Quenched free energy of a disordered copolymer at an interface

A directed polymer runs through four layers, and at each step stays, with weight x, or moves to an adjacent one. The new monomer gains the weight u in the first two layers or v in the last two. Steps are independently of type A with v = 4 or B with v = 6, equally likely, and x = 3 and u = 1 throughout. Bound γ = lim ⟨ln Z⟩/N = −βf per step.

Bounds are rounded outwards (lower ones down, upper ones up), as are the least and greatest ratios below. Gaps come from the printed numbers.

The state is the layer. From the old state (row) to the new (column), the transfer matrices are A = [3 1 0 0; 1 3 4 0; 0 1 12 4; 0 0 4 12] and B = [3 1 0 0; 1 3 6 0; 0 1 18 6; 0 0 6 18].

By Jensen, averaging Z itself bounds γ from above: (1/2)A + (1/2)B = [3 1 0 0; 1 3 5 0; 0 1 15 5; 0 0 5 15] has the characteristic polynomial λ⁴ − 36λ³ + 383λ² − 1350λ + 1375 and top eigenvalue 20.1484, so γ ≤ 3.0032. Multiplying each type's matrix by some c > 0 only adds ⟨ln c⟩ to γ, but can improve this annealed bound (Morita). Annealing shifts the types' frequencies to 0.401 and 0.599, and c = (3, 2) counters that. It gives [15 5 0 0; 5 15 24 0; 0 5 72 24; 0 0 24 72]/2, with eigenvalue 48.3740, and subtracting (1/2) ln 3 + (1/2) ln 2 leaves γ ≤ 2.9831. Such weights on runs of 2, 3 and 4 steps give 2.9830813, 2.9830813 and 2.9830813. From below, ln Z is convex in the entries' logarithms, so each entry may be replaced by its geometric mean: [3 1 0 0; 1 3 4.89898 0; 0 1 14.6969 4.89898; 0 0 4.89898 14.6969] has eigenvalue 19.7449, and γ ≥ 2.9828.

End the product of matrices with the column e = (1, 1, 4, 4), which doesn't change γ. A step M after the k steps W multiplies Z by a weighted mean of the ratios of WMe's components to We's, whatever came earlier. So the mean logarithms of the least and greatest ratio bound γ.
k = 0: Ae = (4, 20, 65, 64): 4 to 20; Be = (4, 28, 97, 96): 4 to 28. So ln 4 ≤ γ ≤ (1/2) ln 20 + (1/2) ln 28, or 1.386 ≤ γ ≤ 3.164.
k = 1: AAe = (32, 324, 1056, 1028): 8 to 1056/65; ABe = (40, 476, 1576, 1540): 10 to 1576/65; BAe = (32, 454, 1574, 1542): 8 to 1574/97; BBe = (40, 670, 2350, 2310): 10 to 2350/97. So (1/2) ln 8 + (1/2) ln 10 ≤ γ ≤ (1/4) ln(1056/65) + (1/4) ln(1576/65) + (1/4) ln(1574/97) + (1/4) ln(2350/97), or 2.191 ≤ γ ≤ 2.988.
k = 2: AAAe = (420, 5228, 17108, 16560): 105/8 to 16.201; AABe = (596, 7772, 25548, 24784): 149/8 to 2129/88; ABAe = (550, 7690, 25510, 24800): 55/4 to 16.187; ABBe = (790, 11450, 38110, 37120): 79/4 to 24.182; BAAe = (420, 7340, 25500, 24840): 105/8 to 16.201; BABe = (596, 10924, 38084, 37176): 149/8 to 24.196; BBAe = (550, 10838, 38038, 37200): 55/4 to 16.187; BBBe = (790, 16150, 56830, 55680): 79/4 to 24.183. The unrounded ratios give 2.775 ≤ γ ≤ 2.986.
k = 3: AAAAe = (6488, 84536, 276764, 267152): 15.447 to 16.178; AAABe = (9560, 126104, 413484, 399600): 478/21 to 24.170; AABAe = (9340, 125660, 413010, 399640): 15.671 to 16.169; AABBe = (13820, 187580, 617250, 597880): 23.187 to 24.161; ABAAe = (8600, 124440, 412700, 400080): 172/11 to 16.183; ABABe = (12712, 185704, 616636, 598448): 23.112 to 24.173; ABBAe = (12488, 185216, 616094, 598552): 15.807 to 16.177; ABBBe = (18520, 276560, 920830, 895480): 1852/79 to 24.163; BAAAe = (6488, 118752, 412532, 400728): 15.447 to 16.179; BAABe = (9560, 177200, 616340, 599400): 478/21 to 24.171; BABAe = (9340, 176680, 615670, 599460): 15.671 to 16.174; BABBe = (13820, 263800, 920150, 896820): 23.187 to 24.162; BBAAe = (8600, 175440, 615380, 600120): 172/11 to 16.188; BBABe = (12712, 261872, 919492, 897672): 23.112 to 24.173; BBBAe = (12488, 261292, 918722, 897828): 15.807 to 16.180; BBBBe = (18520, 390220, 1373170, 1343220): 1852/79 to 24.163. The unrounded ratios give 2.945 ≤ γ ≤ 2.985.

Gaps are relative to the plain annealed bound's excess over the last row's midpoint, 0.0201.
k | sequences | γ ≥ | γ ≤ | gap | time
3 | 16 | 2.945 | 2.985 | 199% | <0.01 s
4 | 32 | 2.9777 | 2.9840 | 31% | <0.01 s
5 | 64 | 2.9825 | 2.9837 | 6.0% | <0.01 s
6 | 128 | 2.98293 | 2.98356 | 3.1% | <0.01 s
7 | 256 | 2.98300 | 2.98341 | 2.0% | <0.01 s
8 | 512 | 2.98304 | 2.98327 | 1.1% | <0.01 s
10 | 2,048 | 2.983070 | 2.983133 | 0.31% | <0.01 s
12 | 8,192 | 2.983078 | 2.983096 | 0.090% | 0.03 s
14 | 32,768 | 2.9830805 | 2.9830849 | 0.022% | 0.2 s
16 | 131,072 | 2.9830810 | 2.9830823 | 0.0065% | 0.6 s
18 | 524,288 | 2.98308121 | 2.98308152 | 0.0015% | 3 s

The periodic chain AB = [10 6 6 0; 6 14 90 24; 1 15 246 144; 0 4 144 240] grows at 2.9830 per step, below γ. Long pure stretches, with eigenvalues 16.1558 and 24.1439, give 2.9832, above γ.